Two-electron density-matrix bounds for the pyrrolide ion (C₄H₄N⁻), (10e, 9o)

The model geometry is planar C2v, with these bond lengths in Å: C1–C2 1.40; C1–C4, C2–C3 1.38; C3–N, C4–N 1.35; C1–H1, C2–H2 1.09; C3–H3, C4–H4 1.09. Angles: C4–C1–C2 105°, H1–C1–C2 127°, H4–C4–C1 128°. H is the Coulomb Hamiltonian of 10 electrons in the 9 natural orbitals of a ¹A₁ CASSCF/def2-SVP solution, with 13 inner orbitals (8 a₁, 5 b₂) kept full. This finite model is defined by its integrals in double precision, and its lower bounds say nothing about the continuum.

Orbitals (C2v labels; main atomic weights):
1 (a₁): σ(C3–H3, C4–H4); H3/H4 1s 47%, C3/C4 2p 35%
2 (b₂): σ(C3–H3, C4–H4); H3/H4 1s 49%, C3/C4 2p 40%
3 (b₁): π(C–C); C1/C2 2p 62%, C3/C4 2p 31%
4 (b₁): π(C–C, C–N); N 2p 56%, C1/C2 2p 28%
5 (a₂): π(C2–C3, C1–C4); C3/C4 2p 68%, C1/C2 2p 30%
6 (b₁): π*(C–N); C3/C4 2p 53%, N 2p 36%
7 (a₂): π*(C–C); C1/C2 2p 67%, C3/C4 2p 31%
8 (a₁): σ*(C3–H3, C4–H4); H3/H4 1s 51%, C3/C4 2p 22%
9 (b₂): σ*(C3–H3, C4–H4); H3/H4 1s 49%, C3/C4 2p 30%

The determinant Φ with occupations |222220000⟩ lies at −208.0518 hartree. E is H's lowest singlet eigenvalue, in millihartree (mEh) from there, and −E will be called the correlation energy. How closely does each positivity condition bound E, and what does it forbid?

Energy bounds are rounded outwards (lower ones down, upper ones up). The gaps and percentages that follow come from the printed numbers, and are rounded down where marked ≥.

⟨H⟩ is linear in the one- and two-electron density matrices (the moments), so its minimum under conditions that every state obeys is a lower bound, here certified in interval arithmetic. The minimizing moments are called the optimum. With annihilators a, occupations n = a†a and their total N, ⟨B†B⟩ ≥ 0 for any linear combination B of monomials aa (D), a†a† (Q) or a†a (G). For aaa (T1) or a†aa (T2), the three-electron terms cancel in ⟨B†B + BB†⟩ ≥ 0. The moments are spin-invariant, and obey the sum rules ⟨X(N − 10)⟩ = ⟨XS_z⟩ = 0 for X = 1 or a†a. So the 10 electrons form 15 singlet and 30 triplet pairs, and the 8 holes 10 and 18. The 486 distinct moments fill blocks of these sizes.
operators | A₁ | A₂ | B₁ | B₂
D, Q, spin 0 | 15 | 10 | 10 | 10
D, Q, spin 1 | 6 | 10 | 10 | 10
G, spin 0 | 21 | 20 | 20 | 20
G, spin 1 | 21 | 20 | 20 | 20
T1, spin 1/2 | 60 | 60 | 60 | 60
T1, spin 3/2 | 22 | 22 | 18 | 22
T2, spin 1/2 | 182 | 182 | 183 | 182
T2, spin 3/2 | 82 | 82 | 78 | 82

H couples Φ by V = 100 mEh to a function with occupations |222022000⟩ that lies Δ = 746 above it, so those two alone reach about Δ/2 − √(V² + Δ²/4) = −13. Full CI (1,368 ¹A₁ functions) gives a state Ψ with the leading weights |222220000⟩ 0.924, |222022000⟩ 0.013, |221211100⟩ 0.0086, |222111100⟩ 0.0081, |222200200⟩ 0.0079, |112220011⟩ 0.0079 and occupations 1.980, 1.980, 1.978, 1.956, 1.951, 0.063, 0.053, 0.020, 0.020. Ψ proves E ≤ −86.440 and is numerically exact, so a lower bound's gap to that is its own slack. Among cheaper upper bounds, CISD (66 functions) gives −82.0, CISDT (276 functions) gives −82.4 and CISDTQ (717 functions) gives −86.360.

In the ladder, Pauli caps each spin orbital at one electron. An eigenvalue is the least value of a condition's mean square over B with coefficients of norm 1, and the last column has those below −10⁻⁵ of the next two conditions, at each optimum.
conditions | E ≥ | gap | gap over −E | seconds | eigenvalues
D | −8183 | 8096.56 | 9367% | 0.2 | Q −4.0, G −20
D+Pauli | −4790 | 4703.56 | 5441% | 0.2 | Q −1.0, G −7.8
DQ | −980 | 893.56 | 1034% | 0.4 | G −3.0, T1 −0.50
DG | −112.6 | 26.16 | 30% | 0.4 | Q −0.049, T1 −0.048
DQG | −97.58 | 11.14 | 13% | 0.4 | T1 −0.011, T2 −0.016
DQG+T1 | −89.17 | 2.73 | 3.2% | 1.4 | T2 −0.0058
DQG+T2 | −86.756 | 0.316 | 0.37% | 6.7 | T1 −0.00017
DQG+T1+T2 | −86.735 | 0.295 | 0.34% | 7.8 | –

D alone lets orbital 1 [σ(C3–H3, C4–H4)] hold 4.84 electrons, and Pauli closes 42% of the D gap.

The D+Pauli optimum violates Q, for example on orbitals 1, 2 [σ(C3–H3, C4–H4)]. For B = a†₁↑a†₂↓, B†B = (1−n₁↑)(1−n₂↓) = 1 − n₁↑ − n₂↓ + n₁↑n₂↓ has the mean 0.004 in Ψ, but −0.911 in that optimum. In all, Q closes 81% of the D+Pauli gap. Imposing this inequality alone gives E ≥ −4736, or 1.4% of the gain from Q. All of Q on these 2 orbitals gives E ≥ −3835, or 25% of that gain.

The DQ optimum violates G, for example on orbitals 4 [π(C–C, C–N)], 5 [π(C2–C3, C1–C4)] and 7 [π*(C–C)]. Take B₁ = a†₅↑a₄↓ and B₂ = a†₇↑a₄↓.
rounded mean of | Ψ | DQ
B₁†B₁ = n₄↓(1−n₅↑) = n₄↓ − n₄↓n₅↑ | 0.023 | 0.025
B₂†B₂ = n₄↓(1−n₇↑) = n₄↓ − n₄↓n₇↑ | 0.956 | −0.182
B₁†B₂ = −n₄↓a†₇↑a₅↑ | 0.000 | −0.567
The last column's −0.182 for B₂ is already impossible, and the cross term makes it worse. For B = B₁ + B₂, ⟨B†B⟩ = 0.025 − 0.182 − 2×0.567 = −1.291, against 0.979 in Ψ. In all, G closes 99% of the DQ gap. Imposing this 2×2 block alone gives E ≥ −904, or 8.6% of the gain from G. All of G on these 3 orbitals gives E ≥ −848, or 15% of that gain.

The DG optimum violates Q, for example on orbitals 4 [π(C–C, C–N)], 5 [π(C2–C3, C1–C4)] and 6 [π*(C–N)]. Take B₁ = a†₆↑a†₆↓, B₂ = a†₄↑a†₄↓ and B₃ = a†₅↑a†₅↓.
rounded mean of | Ψ | DG
B₁†B₁ = (1−n₆↑)(1−n₆↓) = 1 − n₆↑ − n₆↓ + n₆↑n₆↓ | 0.958 | 0.951
B₂†B₂ = (1−n₄↑)(1−n₄↓) = 1 − n₄↑ − n₄↓ + n₄↑n₄↓ | 0.015 | 0.021
B₃†B₃ = (1−n₅↑)(1−n₅↓) = 1 − n₅↑ − n₅↓ + n₅↑n₅↓ | 0.014 | 0.020
B₁†B₂ = a₆↓a₆↑a†₄↑a†₄↓ = a†₄↑a†₄↓a₆↓a₆↑ | −0.113 | −0.155
B₁†B₃ = a₆↓a₆↑a†₅↑a†₅↓ = a†₅↑a†₅↓a₆↓a₆↑ | −0.075 | −0.106
B₂†B₃ = a₄↓a₄↑a†₅↑a†₅↓ = a†₅↑a†₅↓a₄↓a₄↑ | 0.013 | −0.005
For B = B₁ + 3B₂ + 2B₃, the last column gives ⟨B†B⟩ = 0.951 + 9×0.021 + 4×0.020 − 6×0.155 − 4×0.106 − 12×0.005 = −0.194, against 0.327 in Ψ. In all, Q closes 57% of the DG gap. Imposing this 3×3 block alone gives E ≥ −111.8, or 5.3% of the gain from Q. All of Q on these 3 orbitals gives E ≥ −111.7, or 6.0% of that gain.

The DQG optimum violates T1, for example on orbitals 3 [π(C–C)], 4 [π(C–C, C–N)], 5 [π(C2–C3, C1–C4)], 6 [π*(C–N)] and 7 [π*(C–C)]. Take B₁ = a₅↑a₄↑a₃↓, B₂ = a₅↓a₄↑a₃↑, B₃ = a₇↓a₆↑a₄↑ and B₄ = a₇↑a₆↓a₄↑ (braces are anticommutators).
rounded mean of | Ψ | DQG
{B₁†, B₁} = n₃↓n₄↑n₅↑ + (1−n₃↓)(1−n₄↑)(1−n₅↑) = 1 − n₃↓ − n₄↑ − n₅↑ + n₃↓n₄↑ + n₃↓n₅↑ + n₄↑n₅↑ | 0.952 | 0.947
{B₂†, B₂} = n₃↑n₄↑n₅↓ + (1−n₃↑)(1−n₄↑)(1−n₅↓) | 0.949 | 0.942
{B₃†, B₃} = n₄↑n₆↑n₇↓ + (1−n₄↑)(1−n₆↑)(1−n₇↓) | 0.007 | 0.005
{B₄†, B₄} = n₄↑n₆↓n₇↑ + (1−n₄↑)(1−n₆↓)(1−n₇↑) | 0.005 | 0.004
{B₁†, B₂} = [n₄↑ + (1−n₄↑)]a†₃↓a†₅↑a₅↓a₃↑ = a†₃↓a†₅↑a₅↓a₃↑ | −0.004 | −0.005
{B₁†, B₃} = −[n₄↑ + (1−n₄↑)]a†₃↓a†₅↑a₇↓a₆↑ = −a†₃↓a†₅↑a₇↓a₆↑ | 0.038 | 0.045
{B₁†, B₄} = −[n₄↑ + (1−n₄↑)]a†₃↓a†₅↑a₇↑a₆↓ = −a†₃↓a†₅↑a₇↑a₆↓ | −0.051 | −0.060
{B₂†, B₃} = −[n₄↑ + (1−n₄↑)]a†₃↑a†₅↓a₇↓a₆↑ = −a†₃↑a†₅↓a₇↓a₆↑ | −0.051 | −0.060
{B₂†, B₄} = −[n₄↑ + (1−n₄↑)]a†₃↑a†₅↓a₇↑a₆↓ = −a†₃↑a†₅↓a₇↑a₆↓ | 0.038 | 0.045
{B₃†, B₄} = [n₄↑ + (1−n₄↑)]a†₆↑a†₇↓a₇↑a₆↓ = a†₆↑a†₇↓a₇↑a₆↓ | −0.003 | 0.000
For B = B₁ − B₂ − 7B₃ + 7B₄, the last column gives ⟨B†B + BB†⟩ = 0.947 + 0.942 + 49×0.005 + 49×0.004 + 2×0.005 − 14×0.045 − 14×0.060 − 14×0.060 − 14×0.045 − 98×0.000 = −0.600, against 0.299 in Ψ. In all, T1 closes 75% of the DQG gap. Imposing this 4×4 block alone gives E ≥ −97.18, or 4.8% of the gain from T1. All of T1 on these 5 orbitals gives E ≥ −95.43, or 26% of that gain.

The DQG optimum violates T2, for example on orbitals 1, 2 [σ(C3–H3, C4–H4)], 4 [π(C–C, C–N)] and 8, 9 [σ*(C3–H3, C4–H4)]. Take B₁ = a†₄↑a₈↑a₁↑ and B₂ = a†₄↑a₉↑a₂↑.
rounded mean of | Ψ | DQG
{B₁†, B₁} = n₁↑(1−n₄↑)n₈↑ + (1−n₁↑)n₄↑(1−n₈↑) = n₄↑ − n₁↑n₄↑ + n₁↑n₈↑ − n₄↑n₈↑ | 0.0050 | 0.0034
{B₂†, B₂} = n₂↑(1−n₄↑)n₉↑ + (1−n₂↑)n₄↑(1−n₉↑) | 0.0051 | 0.0014
{B₁†, B₂} = [(1−n₄↑) + n₄↑]a†₁↑a†₈↑a₉↑a₂↑ = a†₁↑a†₈↑a₉↑a₂↑ | −0.0046 | −0.0038
In the last column the cross term's size exceeds the Cauchy–Schwarz limit √(0.0034×0.0014) = 0.0022. For B = B₁ + B₂, ⟨B†B + BB†⟩ = 0.0034 + 0.0014 − 2×0.0038 = −0.0028, against 0.0009 in Ψ. In all, T2 closes 97% of the DQG gap. Imposing this 2×2 block alone gives E ≥ −97.41, or 1.6% of the gain from T2. All of T2 on these 5 orbitals gives E ≥ −97.11, or 4.3% of that gain.

The DQG+T1 optimum violates T2, for example on orbitals 3 [π(C–C)], 4 [π(C–C, C–N)], 5 [π(C2–C3, C1–C4)] and 6 [π*(C–N)]. Take B₁ = a†₄↓a₅↑a₃↑, B₂ = a†₃↓a₅↑a₄↑, B₃ = a†₆↓a₆↑a₅↑ and B₄ = a†₃↓a₅↑a₃↑.
rounded mean of | Ψ | DQG+T1
{B₁†, B₁} = n₃↑(1−n₄↓)n₅↑ + (1−n₃↑)n₄↓(1−n₅↑) = n₄↓ − n₃↑n₄↓ + n₃↑n₅↑ − n₄↓n₅↑ | 0.01812 | 0.01710
{B₂†, B₂} = (1−n₃↓)n₄↑n₅↑ + n₃↓(1−n₄↑)(1−n₅↑) | 0.00762 | 0.00809
{B₃†, B₃} = n₅↑n₆↑(1−n₆↓) + (1−n₅↑)(1−n₆↑)n₆↓ | 0.00690 | 0.00689
{B₄†, B₄} = n₃↑(1−n₃↓)n₅↑ + (1−n₃↑)n₃↓(1−n₅↑) | 0.00288 | 0.00197
{B₁†, B₂} = −[n₅↑ + (1−n₅↑)]a†₃↑a†₃↓a₄↓a₄↑ = −a†₃↑a†₃↓a₄↓a₄↑ | −0.00536 | −0.00624
{B₁†, B₃} = −[n₅↑ + (1−n₅↑)]a†₃↑a†₆↓a₆↑a₄↓ = −a†₃↑a†₆↓a₆↑a₄↓ | 0.00289 | 0.00308
{B₁†, B₄} = −[n₃↑n₅↑ − (1−n₃↑)(1−n₅↑)]a†₃↓a₄↓ = (1 − n₃↑ − n₅↑)a†₃↓a₄↓ | −0.00114 | −0.00097
{B₂†, B₃} = −[n₅↑ + (1−n₅↑)]a†₄↑a†₆↓a₆↑a₃↓ = −a†₄↑a†₆↓a₆↑a₃↓ | 0.00289 | 0.00308
{B₂†, B₄} = [(1−n₃↓)n₅↑ − n₃↓(1−n₅↑)]a†₄↑a₃↑ = −(n₃↓ − n₅↑)a†₄↑a₃↑ | −0.00081 | −0.00084
{B₃†, B₄} = −[n₅↑ + (1−n₅↑)]a†₃↓a†₆↑a₆↓a₃↑ = −a†₃↓a†₆↑a₆↓a₃↑ | 0.00153 | 0.00159
For B = B₁ + 2B₂ − 2B₃ + 3B₄, the last column gives ⟨B†B + BB†⟩ = 0.01710 + 4×0.00809 + 4×0.00689 + 9×0.00197 − 4×0.00624 − 4×0.00308 − 6×0.00097 − 8×0.00308 − 12×0.00084 − 12×0.00159 = −0.00215, against 0.01108 in Ψ. In all, T2 closes 89% of the DQG+T1 gap. Imposing this 4×4 block alone gains next to nothing. All of T2 on these 4 orbitals gives E ≥ −89.14, or 1.2% of the gain from T2.

The optima's moments, here and above, are uncertified. In this selection, n with no arrow counts both spins, and S is an orbital's spin.
rounded mean of | Ψ | DQG+T1+T2 | DQG+T1 | DQG | DQ
n₁ | 1.980 | 1.980 | 1.979 | 1.977 | 1.000
n₂ | 1.980 | 1.980 | 1.979 | 1.978 | 1.000
n₃ | 1.978 | 1.978 | 1.977 | 1.973 | 1.790
n₄ | 1.956 | 1.955 | 1.954 | 1.943 | 1.179
n₅ | 1.951 | 1.950 | 1.947 | 1.941 | 1.001
n₆ | 0.063 | 0.064 | 0.066 | 0.077 | 1.031
n₇ | 0.053 | 0.053 | 0.056 | 0.066 | 1.000
n₈, n₉ | 0.020 | 0.020 | 0.021 | 0.022 | 1.000
a†₆↑a†₆↓a₄↓a₄↑ | −0.113 | −0.113 | −0.115 | −0.137 | 0.000
a†₇↑a†₇↓a₅↓a₅↑ | −0.089 | −0.090 | −0.091 | −0.105 | 0.000
a†₆↑a†₆↓a₅↓a₅↑ | −0.075 | −0.075 | −0.071 | −0.069 | −0.001
S₁·S₂ | −0.006 | −0.006 | −0.004 | −0.005 | 0.201
S₈·S₉ | −0.006 | −0.006 | −0.004 | −0.005 | 0.370

So −86.735 ≤ E ≤ −86.440. CISD provably holds at least 82.0/97.58 ≥ 84.0% of the correlation energy by DQG, and 82.0/86.735 ≥ 94.5% by DQG+T1+T2.